Temple's bound for H₆⁵⁺ as a piece of the body-centred cubic lattice

Nuclei 1–6, each of charge 1, are fixed at (0,1,0), (0,3,0), (1,0,1), (1,2,1), (2,1,0) and (3,2,1), in units of 2/√3. An electron in ℝ³, at distances r₁, …, r₆ from them, has H = −½Δ − 1/r₁ − … − 1/r₆ in atomic units. We enclose its ground energy E from a trial function's mean ⟨H⟩ and variance σ².

Bounds are rounded outwards (lower ones down, upper ones up), and gaps come from the printed numbers. Each basis's ⟨H⟩ and Eckart's numerator are rounded up, and ρ and Eckart's denominator down.

The point group is C₁, and no two sites are equivalent. The distances, which the sums use unrounded, are
site | to 1 | to 2 | to 3 | to 4 | to 5 | to 6 | others' charge/distance, summed | ⟨H⟩ in its 1s orbital
1 | 0 | 2.31 | 2 | 2 | 2.31 | 3.83 | 2.13 | −2.54
2 | 2.31 | 0 | 3.83 | 2 | 3.27 | 3.83 | 1.76 | −2.22
3 | 2 | 3.83 | 0 | 2.31 | 2 | 3.27 | 2.00 | −2.43
4 | 2 | 2 | 2.31 | 0 | 2 | 2.31 | 2.37 | −2.76
5 | 2.31 | 3.27 | 2 | 2 | 0 | 2 | 2.24 | −2.64
6 | 3.83 | 3.83 | 3.27 | 2.31 | 2 | 0 | 1.76 | −2.22

If ρ is at most the next level, then ⟨(H−E)(H−ρ)⟩ ≥ 0, so E ≥ ⟨H⟩ − σ²/(ρ − ⟨H⟩) once ⟨H⟩ < ρ. Birman–Schwinger with N Sturmian shells on each of the 6 sites and a bounded tail certifies these floors under the first three levels:
N | lowest | second | third | time
2 | −3.78 | −3.61 | −3.59 | 90 ms
4 | −3.12 | −2.58 | −2.53 | 0.2 s
6 | −3.08 | −2.50 | −2.44 | 0.7 s
8 | −3.072 | −2.477 | −2.422 | 4.5 s
So take ρ = −2.48.

As a first trial function u, add up
6e^(−1.2r₁²);
−e^(−0.15r₂²) + 2e^(−1.2r₂²);
5e^(−1.2r₃²);
3e^(−0.15r₄²) + 10e^(−1.2r₄²);
e^(−0.15r₅²) + 8e^(−1.2r₅²);
−e^(−0.15r₆²) + 2e^(−1.2r₆²).
With T = −½Δ and V = T − H, normalized u has ⟨T⟩ = 0.679, ⟨V⟩ = 3.587, ‖Tu‖² = 1.581, 2⟨Tu,Vu⟩ = 6.500 and ⟨V²⟩ = 14.274. So ⟨H⟩ is in [−2.908, −2.907] and σ² = ‖Hu‖² − ⟨H⟩² ≈ 1.581 − 6.500 + 14.274 − 8.454, from unrounded integrals, is at most 0.901, which gives E ≥ −2.908 − 0.901/0.427 ≥ −5.02.

Now give each site Gaussians with exponents 0.03×2.5ʲ, j = 0–31 for s, 1–10 for p, 1–6 for d and 2–4 for f; the interval integrals take 44 s. Temple uses the Ritz vector, and Lehmann's bound is Temple's maximized over the basis, which grows in j or in angular momentum, whichever gives the smaller σ². The split is the percentage of σ² within 0.1 of a site, from 0.1 to 1, and beyond 1 (uncertified).
basis | size | ⟨H⟩ | σ² ≤ | split | Temple | Lehmann | its gap/(−E)
s, j≤3 | 24 | −2.971 | 0.584 | 31/51/18 | −4.17 | −4.09 | 36%
s, j≤6 | 42 | −3.016 | 0.377 | 61/22/17 | −3.72 | −3.64 | 20%
s, j≤10 | 66 | −3.018 | 0.166 | 32/29/39 | −3.33 | −3.29 | 8.9%
sp, j≤10 | 246 | −3.0645 | 0.0549 | 86/8/6 | −3.159 | −3.154 | 2.9%
sp, j≤15 | 276 | −3.0645 | 0.0127 | 43/32/25 | −3.087 | −3.083 | 0.60%
spd, j≤15 | 456 | −3.06573 | 0.00563 | 91/5/4 | −3.0754 | −3.0748 | 0.30%
spd, j≤20 | 486 | −3.06573 | 0.00106 | 53/27/20 | −3.0676 | −3.0672 | 0.048%
spdf, j≤20 | 612 | −3.065774 | 0.000545 | 94/3/3 | −3.06671 | −3.06668 | 0.030%
spdf, j≤25 | 642 | −3.065774 | 9.40×10⁻⁵ | 64/18/18 | −3.06594 | −3.06591 | 0.0044%
spdf, j≤31 | 678 | −3.0657740 | 4.53×10⁻⁵ | 24/39/37 | −3.065852 | −3.065826 | 0.0017%
In the last row Temple's bound is 4.53×10⁻⁵/0.586 ≈ 7.7×10⁻⁵ under ⟨H⟩, and beats the Sturmian floor −3.072.

Raising the top exponent from 2.7×10⁶ to 2.7×10⁸ divides σ² by 5.8 and lifts Temple's bound by 0.00077, while the unrounded ⟨H⟩ moves by less than 10⁻⁹. A missing cusp costs variance in proportion to (charge × ψ)² at the site. The best ψ has |ψ| = 0.28 at {1}, |ψ| = 0.11 at {2}, |ψ| = 0.22 at {3}, |ψ| = 0.44 at {4}, |ψ| = 0.35 at {5} and |ψ| = 0.11 at {6}, which, counting every site, predicts shares of 17%, 3%, 10%, 41%, 26% and 3%; within 0.1 of the sites, the row spdf, j≤20 has 17%, 2%, 11%, 41%, 26% and 3% (rounded to total 100%).

Leaving out some of the 678 functions moves the two unrounded bounds as follows:
left out | ⟨H⟩ rises by | Lehmann falls by
j>10 | 6.3×10⁻⁶ | 0.079
exponents up to 0.075 | 1.2×10⁻⁷ | 1.3×10⁻⁶
p | 0.0011 | 0.016
d | 0.00062 | 0.0048
f | 3.8×10⁻⁵ | 0.00052
those on {1} | 0.0059 | 0.0093
those on {2} | 0.0010 | 0.0018
those on {3} | 0.0037 | 0.012
those on {4} | 0.014 | 0.040
those on {5} | 0.0084 | 0.011
those on {6} | 0.0011 | 0.0020

The second level's floor from N = 2, −3.61, is under E itself and can't serve as ρ. With ρ = −2.58 from N = 4, Temple's last gap would be 9.3×10⁻⁵ in place of 7.7×10⁻⁵. Lehmann's method with two levels under ρ = −2.43 gives E ≥ −3.065822. Its floor for the second level, with the second Ritz value, puts that level in [−2.46830, −2.46738], which is [0.59747, 0.59845] above E. By Eckart's inequality, at most (⟨H⟩ − E)/(ρ − E) ≤ 4.8×10⁻⁵/0.585 ≤ 8.3×10⁻⁵ of the last Ritz vector's squared norm lies outside the true state. Altogether −3.065822 ≤ E ≤ −3.065774.